Ground-state bootstrap of an anharmonic well in a magnetic field

A spinless particle of unit mass and charge moves in ℝ², with ħ = 1, in a uniform field B = 2 across the plane. H = ½(p − A)² + V, with A = ½B(−y, x) and
  V = 0.25(x² − 1)² + 0.1x + y² + 0.5x²y².
Bound the ground energy E₀ on both sides.

Bounds, including those on V and trial energies, are rounded outwards (lower ones down, upper ones up). Widths, growth factors and percentages come from the printed numbers, and keep two significant digits.

Expanded,
  H = 0.5p_x² + 0.5p_y² − xp_y + yp_x + 0.25x⁴ + 0.5x²y² + 1.5y² + 0.1x + 0.25.
Means are averaged over the symmetry y → −y with complex conjugation. The equations of motion are
  i[H, x] = p_x + y
  i[H, y] = p_y − x
  i[H, p_x] = p_y − x³ − xy² − 0.1
  i[H, p_y] = −p_x − x²y − 3y
and stationarity gives
  O = y: ⟨p_y⟩ − ⟨x⟩ = 0
  O = p_x: ⟨p_y⟩ − ⟨x³⟩ − ⟨xy²⟩ − 0.1 = 0
  O = xy: ⟨xp_y⟩ + ⟨yp_x⟩ − ⟨x²⟩ + ⟨y²⟩ = 0
  O = xp_x: ⟨p_x²⟩ + ⟨xp_y⟩ + ⟨yp_x⟩ − ⟨x⁴⟩ − ⟨x²y²⟩ − 0.1⟨x⟩ = 0
  O = yp_y: ⟨p_y²⟩ − ⟨xp_y⟩ − ⟨yp_x⟩ − ⟨x²y²⟩ − 3⟨y²⟩ = 0
No operator lowers the ground energy, so ⟨O†[H, O]⟩ ≥ 0:
  O = x − iy: −⟨xp_y⟩ + ⟨yp_x⟩ + ⟨x²⟩ + ⟨y²⟩ + 1 ≥ 0
  O = p_x + ip_y: −⟨p_x²⟩ − ⟨p_y²⟩ + ⟨x³p_y⟩ − ⟨x²yp_x⟩ + ⟨xy²p_y⟩ − 3⟨yp_x⟩ + 0.1⟨p_y⟩ + 2⟨x²⟩ + 0.5⟨y²⟩ + 1.5 ≥ 0
  O = p_x − ip_y: ⟨p_x²⟩ + ⟨p_y²⟩ − ⟨x³p_y⟩ + ⟨x²yp_x⟩ − ⟨xy²p_y⟩ + 3⟨yp_x⟩ − 0.1⟨p_y⟩ + 2⟨x²⟩ + 0.5⟨y²⟩ + 1.5 ≥ 0
  O = p_x − ix: −⟨p_x²⟩ + ⟨xp_y⟩ − ⟨yp_x⟩ − ⟨x⁴⟩ − ⟨x²y²⟩ + 1.5⟨x²⟩ + 0.5⟨y²⟩ − 0.1⟨x⟩ + 0.5 ≥ 0
  O = p_y − iy: −⟨p_y²⟩ + ⟨xp_y⟩ − ⟨yp_x⟩ − ⟨x²y²⟩ + 0.5⟨x²⟩ − 3⟨y²⟩ + 2 ≥ 0
Products of x and p are Weyl-ordered.

The lowest Landau level and V ≥ −0.103, which a sum of squares proves, give E₀ ≥ 0.897. With mixed moments, H equals 1.24 + v†Gv, where the positive pivots of G's Gaussian elimination show that it is a sum of squares:
  v = (p_y, ip_x, ixy, x², iy, x, 1), G = [0.5, −0.379, 0.01, 0, −0.838, −0.5, 0; −0.379, 0.5, 0, −0.043, 0.5, 0.473, 0.051; 0.01, 0, 0.5, −0.002, 0, −0.006, 0.002; 0, −0.043, −0.002, 0.25, 0.028, 0, −0.273; −0.838, 0.5, 0, 0.028, 1.5, 0.778, −0.033; −0.5, 0.473, −0.006, 0, 0.778, 0.546, 0.002; 0, 0.051, 0.002, −0.273, −0.033, 0.002, 0.321], pivots ≈ 0.50, 0.21, 0.50, 0.24, 0.0086, 0.0030, 0.023
So E₀ ≥ 1.24.

By themselves, squares O†O with O above weight 2 add nothing, since their leading terms can't cancel. They count in the rows that impose both ⟨O†O⟩ ≥ 0 and ⟨O†[H, O]⟩ ≥ 0. The weights are 1 for x and y and 2 for each momentum. The table has the least and greatest ⟨H⟩ that the constraints allow, for all O up to a weight, from exactly checked semidefinite duals. The width between them is relative to E₀ − min V ≈ 1.66.

constraints | free moments | lower | upper | width | seconds
squares only | 16 | 1.26 | none | — | 0.04
both, weight 2 | 13 | 1.26 | 1.84 | 0.35 | 0.05
both, weight 3 | 27 | 1.5541 | 1.581 | 0.016 | 0.1
both, weight 4 | 43 | 1.556971 | 1.557050 | 4.8×10⁻⁵ | 0.7
both, weight 5 | 70 | 1.55698272 | 1.55698279 | 4.2×10⁻⁸ | 4

A trial state with 46 oscillator states a mode gives E₀ ≤ 1.55698274. With constraints left out at weight 4, each bound's distance from the opposite end of the best interval, [1.55698272, 1.55698274], grows by the factor in brackets:

restriction | lower | upper
momenta appear in no product | 1.542 (×1300) | 1.73 (×2600)
no product of two momenta | 1.55684 (×12) | 1.55748 (×7.4)
no O above weight 2 mixes variables | 1.5533 (×310) | 1.571 (×210)
⟨O†[H, O]⟩ ≥ 0 only to weight 3, stationarity kept | 1.5543 (×230) | 1.581 (×360)
⟨O†O⟩ only to weight 3 | 1.55675 (×20) | 1.5611 (×61)

With ⟨H⟩ at most the trial state's energy, the constraints bound other means, beside uncertified values.

mean of | certified at weight 4 | an optimum with squares only
L = xp_y − yp_x | [0.13197, 0.13228] | 0.56
x² + y² | [0.78013, 0.78043] | 1.32
x | [−0.18958, −0.18909] | −0.040
x² − y² | [0.29987, 0.30024] | 0.86
(x² + y²)² | [1.16985, 1.17034] | not fixed

The trial states (x + iy)ᵐ exp(−(x² + y²)/4v) have energies
  m = 0: 0.25/v + 0.25 + 1.5v + 1.25v² ≤ 1.639 at v = 0.33
  m = 1: 0.5/v − 0.75 + 3v + 3.75v² ≤ 2.154 at v = 0.31
At B = 0, weight 4 and a trial state put the ground energy in [1.195763, 1.195795], so the diamagnetic shift is in [0.3611877, 0.3612198]. Keeping the zero-field state adds B²⟨x² + y²⟩/8 ≈ 0.4565, which is 26% above the shift's upper bound. In other fields, at weight 4:

B | E₀ | ⟨xp_y − yp_x⟩
1 | [1.29406, 1.29437] | [0.0540, 0.0548]
3 | [1.921978, 1.922044] | [0.2610, 0.2615]
4 | [2.34014, 2.34034] | [0.4785, 0.4800]